Width of the third band of the optical superlattice −1.5 cos 2x + 1.5 cos 4x

An atom on the infinite line has H = −d²/dx² + V with V = −1.5 cos 2x + 1.5 cos 4x, of period π, in recoil units. Bound the width of band 3, counting the lowest as 1.

Bounds are rounded outwards (lower ones down, upper ones up). Percentages, and bounds on the width for this V, come from the printed numbers.

V is even, so by Floquet theory gap n lies between the levels aₙ and bₙ that grow out of cos nx and sin nx. Band 3 runs from max(a₂, b₂) to min(a₃, b₃), and bounding all four as below shows that these are a₂ and a₃. Subdividing the period proves V ≥ v = −1.69, against −3 from the amplitudes alone.

a₂ is the second level among 1, cos 2x, cos 4x, …, where
V × 1 = −1.5 cos 2x + 1.5 cos 4x
V cos 2x = −0.75 + 0.75 cos 2x − 0.75 cos 4x + 0.75 cos 6x
V cos 4x = 0.75 − 0.75 cos 2x − 0.75 cos 6x + 0.75 cos 8x
Twice the mean of f(H − E)g, for f and g up to cos 4x, is the matrix

  [−2E, −1.5, 1.5]
  [−1.5, 4.75 − E, −0.75]
  [1.5, −0.75, 16 − E]

At E = 4.896 its pivots in Gaussian elimination (exact in sign) are −9.79, 0.0838 and −0.124. As two are negative, min–max gives a₂ < 4.896. On the omitted waves H − E ≥ q² + v − E, where q ≥ 6 is the wave number. So the Schur complement is at least the matrix minus Σ uuᵀ/(q² + v − E), with u each wave's column of couplings. For the lower bound take E = 4.879:

omitted | u | denominator
cos 6x | (0, 0.75, −0.75) | 36 − 1.69 − 4.879 = 29.431
cos 8x | (0, 0, 0.75) | 64 − 1.69 − 4.879 = 57.431

The entries that change are
(2, 2): −0.129 − 0.5625/29.431 ≈ −0.14811
(2, 3): −0.75 + 0.5625/29.431 ≈ −0.73089
(3, 3): 11.121 − 0.5625/29.431 − 0.5625/57.431 ≈ 11.09209

The pivots become −9.76, 0.0825 and 0.113. As only one is negative, a₂ ≥ 4.879.

a₃ is the second level among cos x, cos 3x, cos 5x, …, where
V cos x = −0.75 cos x + 0.75 cos 5x
V cos 3x = −0.75 cos 5x + 0.75 cos 7x
V cos 5x = 0.75 cos x − 0.75 cos 3x − 0.75 cos 7x + 0.75 cos 9x
Up to cos 5x the matrix is

  [0.25 − E, 0, 0.75]
  [0, 9 − E, −0.75]
  [0.75, −0.75, 25 − E]

At E = 8.966 its pivots are −8.72, 0.0340 and −0.446. As two are negative, a₃ < 8.966. For the lower bound take E = 8.951:

omitted | u | denominator
cos 7x | (0, 0.75, −0.75) | 49 − 1.69 − 8.951 = 38.359
cos 9x | (0, 0, 0.75) | 81 − 1.69 − 8.951 = 70.359

The entries that change are
(2, 2): 0.049 − 0.5625/38.359 ≈ 0.034336
(2, 3): −0.75 + 0.5625/38.359 ≈ −0.735336
(3, 3): 16.049 − 0.5625/38.359 − 0.5625/70.359 ≈ 16.026341

The pivots become −8.70, 0.0343 and 0.343. As only one is negative, a₃ ≥ 8.951.

So 4.055 ≤ a₃ − a₂ ≤ 4.087. With other numbers of waves in each sector:

waves | a₂ | a₃ | uncertainty/width | time
2 | [4.86, 4.98] | [8.946, 9.001] | 4.3% | 2 ms
3 | [4.879, 4.896] | [8.951, 8.966] | 0.79% | 2 ms
4 | [4.88057, 4.88069] | [8.952275, 8.952310] | 0.0038% | 2 ms
5 | [4.8805778, 4.8805804] | [8.9522761, 8.9522777] | 0.00010% | 2 ms

The width therefore lies in [4.0716957, 4.0716999], about 81% of the free value 9 − 4. Against a₃ ≈ 8.952276 (from a more precise calculation), the upper bound from three waves, 8.965061, is 0.012785 too high and the lower one, 8.951730, is 0.000546 too low. Using the smallest denominator throughout would leave it 0.000560 too low. Aronszajn's projection of V − v on the same waves leaves it 0.000362 too low.

A band's Wannier function is centred on x = 0 if its two edges have the same parity, and on π/2 otherwise (Kohn, Zak). Certified with up to 24 waves, and rounded outwards:

band | bottom | top | centre
1 | a₀ ≥ −0.2754 | a₁ ≤ 0.2273 | 0
2 | b₁ ≥ 1.4365 | b₂ ≤ 3.1909 | 0
3 | a₂ ≥ 4.8805 | a₃ ≤ 8.9523 | 0
4 | b₃ ≥ 9.2367 | b₄ ≤ 16.0019 | 0
5 | a₄ ≥ 16.0863 | a₅ ≤ 25.0228 | 0

Changing one amplitude:

amplitude of cos 4x | width of band 3
−1.5 | [4.26, 4.27]
0 | [4.80, 4.81]
0.75 | [4.42, 4.43]
1.5 | [4.07, 4.08]
3 | [3.46, 3.47]
4.5 | [2.99, 3.00]